Does a four-body molecule of mass ratio 5/4 lie below its two atoms?

In the 3D continuum and in atomic units, two particles of mass 5/4 and charge 1 and two of mass 1 and charge −1 interact by Coulomb forces alone. No exchange symmetry is imposed. Bound E, the bottom of the spectrum at zero total momentum.

Final and intermediate bounds are rounded outwards (lower ones down, upper ones up), with their coefficients rounded in the safe direction. Percentages come from the printed bounds, and any after "at least" is rounded down.

1. Hylleraas and Ore's state. Call the positive particles 3 and 4, a distance R apart. Take ψ = φ + χ, with φ = exp(−(9r₁₃ + 2r₁₄ + 9r₂₄ + 2r₂₃)/2) and χ the same with 1 and 2 swapped. ψ is also unchanged by swapping 3 with 4, or (1, 2) with (3, 4). So the two repulsions, the four attractions and the four ⟨p²⟩ are each equal, and χ² counts as φ². At fixed R the integrals over 1 and 2 factor into convolutions, here divided by 4π.
For φ², in units of 2/456533, e^(−9r) with e^(−2r) gives f = −(72/R − 693)e^(−2R) + (72/R + 154)e^(−9R). A factor 1/r on the first gives g = −(154/R − 5929/2)e^(−2R) + (154/R)e^(−9R) and one on the second gives h = (693/R)e^(−2R) − (693/R + 5929/2)e^(−9R).
The norm is ∫f²R² ≈ 10451.0, each repulsion is ∫f²R = 19689817/1296 + 5184·ln(121/72) ≈ 17883.9, and the attractions are ∫fgR² ≈ 48770.8 and ∫fhR² ≈ 18286.8. By parts, each p² gives (9∫fgR² + 2∫fhR²)/2 ≈ 237755.
For φχ, in units of 1/7986, e^(−11r/2) with e^(−11r/2) gives f = (12 + 66R + 121R²)e^(−11R/2). A factor 1/r on the first gives g = (66 + 363R)e^(−11R/2).
The norm is ∫f²R² = 432/121, each repulsion is ∫f²R = 1200/121, and the attractions are ∫fgR² = 1512/121. With θ the angle at 1, ∇₁φ·∇₁χ = (9 + (85/4)·cos θ)φχ, and by parts 1 + cos θ averages like 4/(11r₁₃). So each p² gives (85/11)∫fgR² − (49/4)∫f²R² = 70308/1331.
Adding them with the weights 1 and (343/12)², the squared ratio of their units, ⟨pᵢ²⟩ ≤ 21.0140 for all four, and the four attractions less the two repulsions are at least 9.19957. As Σ 1/(2mᵢ) = 1.8, the best dilation gives E ≤ −9.19957²/(4·1.8·21.0140) ≤ −0.5593.

2. Equal shares. Drop the repulsions, and let each particle split its kinetic energy equally among its attractive pairs. Each of the 4 pairs is a hydrogen atom, ak² − 1/r ≥ −1/(4a), where k is conjugate to r and a = 1/5 + 1/4 = 0.45. So E ≥ −4/(4·0.45) = −20/9 ≥ −2.2223.

3. Tuned shares. Write the momenta as Q/2 + uᵢ for the positive particles and −Q/2 + vⱼ for the negative ones, where Σ uᵢ = Σ vⱼ = 0. Let S = Σ uᵢ² and S′ = Σ vⱼ². The commutators of rᵢⱼ with uᵢ, −vⱼ and Q are 1/2, 1/2 and 1 times the canonical one. The kinetic energy is 0.4S + S′/2 + 0.45Q². Since (1/2)·0.553 + (1/2)·0.618 + 0.4145 = 1, k = 0.553uᵢ − 0.618vⱼ + 0.4145Q is conjugate to rᵢⱼ, and Σ k² ≤ 0.61162S + 0.76385S′ + 0.68725Q². With a = 0.654, aΣ k² is at most the kinetic energy, term by term, so E ≥ −4/(4·0.654) = −500/327 ≥ −1.5291.

4. Onsager's argument. Split 1/r = w + s with s = δ/(e^(δr) − 1). At wavenumber cδ, w's Fourier transform is proportional to 1/c² − Σ 2n/(n² + c²)², which is positive (Mathieu). So Σ qᵢqⱼw ≥ 0 with i = j included, and w(0) = δ/2. The w terms of all pairs are at least −(2 + 2)δ/4. Of the s terms keep only the attractions, with the last step's a and Hulthén's ak² − s ≥ −(1 − aδ)²/(4a):
E ≥ −4(1 − 0.654δ)²/(4·0.654) − δ ≥ −1.5291 + δ − 0.654δ². At δ = 0.76, E ≥ −1.1469.

Result: −1.1469 ≤ E ≤ −0.5593. Relative to the binding of two separate atoms, 5/9, the gaps are 299% (equal shares), 175% (tuned shares) and 106% (Onsager). Two separate atoms of reduced mass 5/9 have the energy −5/9. The trial state is at least 0.67% lower, so the system can't split that way (an ion and a free particle aren't examined). Both energies scale with the reduced mass, so that holds at every mass ratio.